A random-field ferromagnet on the square bilayer, repeating every 24 sites

The infinite square bilayer consists of the integer points (x, y, z) with z = 0 or 1, with metric R² = x² + y² + z². Spins σ = ±1 have H = −Σ J σσ′ − Σ η σ, with bonds on the pairs at R² = 1. The couplings have periods (4,0,0) and (0,3,0). A cell's sites are a (0,0,0), b (1,0,0), c (2,0,0), d (3,0,0), e (0,1,0), f (1,1,0), g (2,1,0), h (3,1,0), i (0,2,0), j (1,2,0), k (2,2,0), l (3,2,0), m (0,0,1), n (1,0,1), o (2,0,1), p (3,0,1), q (0,1,1), r (1,1,1), s (2,1,1), t (3,1,1), u (0,2,1), v (1,2,1), w (2,2,1), x (3,2,1). Two letters name a bond, which may cross into the next cell. Unless listed, J = 1 and η = 0.

Sample 1: η = −1 on d, j, m, v; η = 1 on f, l, p, s; η = −2 on q; η = 2 on n, o; η = −3 on h; η = −4 on r; η = 4 on g, k, t; η = −5 on b, c, u; η = 5 on w.
Sample 2: η = −1 on b, x; η = 1 on d, o; η = 2 on j; η = 3 on g, w; η = −4 on c, i, u; η = 4 on n; η = −5 on v; η = 5 on q.
Sample 3: η = −1 on n; η = 1 on q; η = −2 on i; η = 3 on j; η = −5 on s.
Sample 4: η = 1 on d, m, o; η = −2 on c, g, u; η = 2 on a; η = 3 on f, h, i; η = −4 on b, p, r, w; η = 4 on q, t; η = −5 on k; η = 5 on j, n, x.

Bound each sample's ground-state energy per cell, E₀, over all configurations of the infinite lattice.

Per cell, E = −S + 2W, where S is the sum of the strengths |J| and |η|, and W is that sum over the broken (positive) terms. A path of bonds between opposite fields, written [a…b], must break a bond or an end's field. If such paths are weighted so that those through each term add to at most its strength, their total weight is at most W. Those tried here repeat no letter and have at most 6 terms.

Sample 1 has S = 113. Its shortest candidates have 3 terms ([bf], [bn], [cg], [ck], [co], [dl], [dp], [fj], [fr], [gh], [hl], [ht], [jk], [mn], [mp], [nr], [nv], [qt], [rs], [vw]), and the best weights give W ≥ 14. Breaking cg, ck, co, gh, ht, jk, qt, rs, f, l, n, p, v in every cell (a single letter is a field) would pay for these, but gives [bfg] no break. Allowing up to 4, 5 terms (108, 438 candidates) gives 19, 20.
The certificate puts weight 1 on [bn], [cg], [ck], [co], [fr], [gh], [ht], [jk], [mp], [nv], [qt], [rs], [bfg], [dlk], [liu], [onr], [rvw], [txu], [cdpt], [hlxw]. So E₀ ≥ −113 + 2·20 = −73.
Setting σ = +1 only on g, k, o, p, s, t, w, x breaks cg, ck, co, dp, fg, gh, ht, jk, kl, lx, mp, no, qt, rs, ux, vw, f, l, n, so W = 20 and E₀ = −73. The shortest paths proved 70% of W.

Sample 2 has S = 98. Its shortest candidates have 3 terms ([bj], [bn], [cd], [cg], [co], [ij], [jv], [nv], [qu], [vw], [wx]), and the best weights give W ≥ 10. Breaking cd, cg, co, ij, jv, nv, qu, vw, wx, b in every cell would pay for these, but gives [ckg] no break. Allowing up to 4, 5 terms (47, 186 candidates) gives 16, 17.
The certificate puts weight 1 on [bn], [cg], [cd], [co], [ij], [jv], [nv], [qu], [vw], [wx], [ckg], [ieq], [qmu], [qrv], [ghli], [iamn], [qtxu]. So E₀ ≥ −98 + 2·17 = −64.
Setting σ = −1 only on i, u, v breaks ai, ei, ij, il, jv, mu, nv, qu, rv, ux, vw, b, c, x, so W = 17 and E₀ = −64. The shortest paths proved 59% of W.

Sample 3 has S = 72. Its shortest candidate has 3 terms ([ij]), and the best weights give W ≥ 1. Breaking ij in every cell would pay for it, but gives [ieq] no break. Allowing up to 4, 5 terms (9, 28 candidates) gives 3, 4.
The certificate puts weight 1 on [ij], [jbn], [qts], [jfgs]. So E₀ ≥ −72 + 2·4 = −64.
Setting σ = −1 on the whole cell breaks j, q, so W = 4 and E₀ = −64. The shortest paths proved 25% of W.

Sample 4 has S = 124. Its shortest candidates have 3 terms ([ab], [bf], [bj], [bn], [cd], [co], [dp], [fg], [fr], [gh], [iu], [jk], [mp], [mu], [nr], [op], [ow], [pt], [px], [qr], [qu], [ux], [wx]), and the best weights give W ≥ 18. Breaking ab, bf, bj, bn, fg, fr, gh, jk, nr, pt, px, qr, wx, d, m, o, u in every cell would pay for these, but gives [adc] no break. Allowing up to 4 terms (99 candidates) gives 24.
The certificate puts weight 1 on [ab], [bf], [bj], [bn], [co], [dp], [fg], [fr], [gh], [jk], [mp], [nr], [pt], [px], [qu], [qr], [ux], [wx], [cdh], [ilk], [jvw], [nvr], [now], [tsw]. So E₀ ≥ −124 + 2·24 = −76.
Setting σ = −1 only on b, c, g, k, o, p, r, s, w breaks ab, bf, bj, bn, cd, dp, fg, fr, gh, jk, kl, mp, no, nr, pt, px, qr, rv, st, vw, wx, o, u, so W = 24 and E₀ = −76. The shortest paths proved 75% of W.

All this took 0.2 s, with the cell's paths already listed.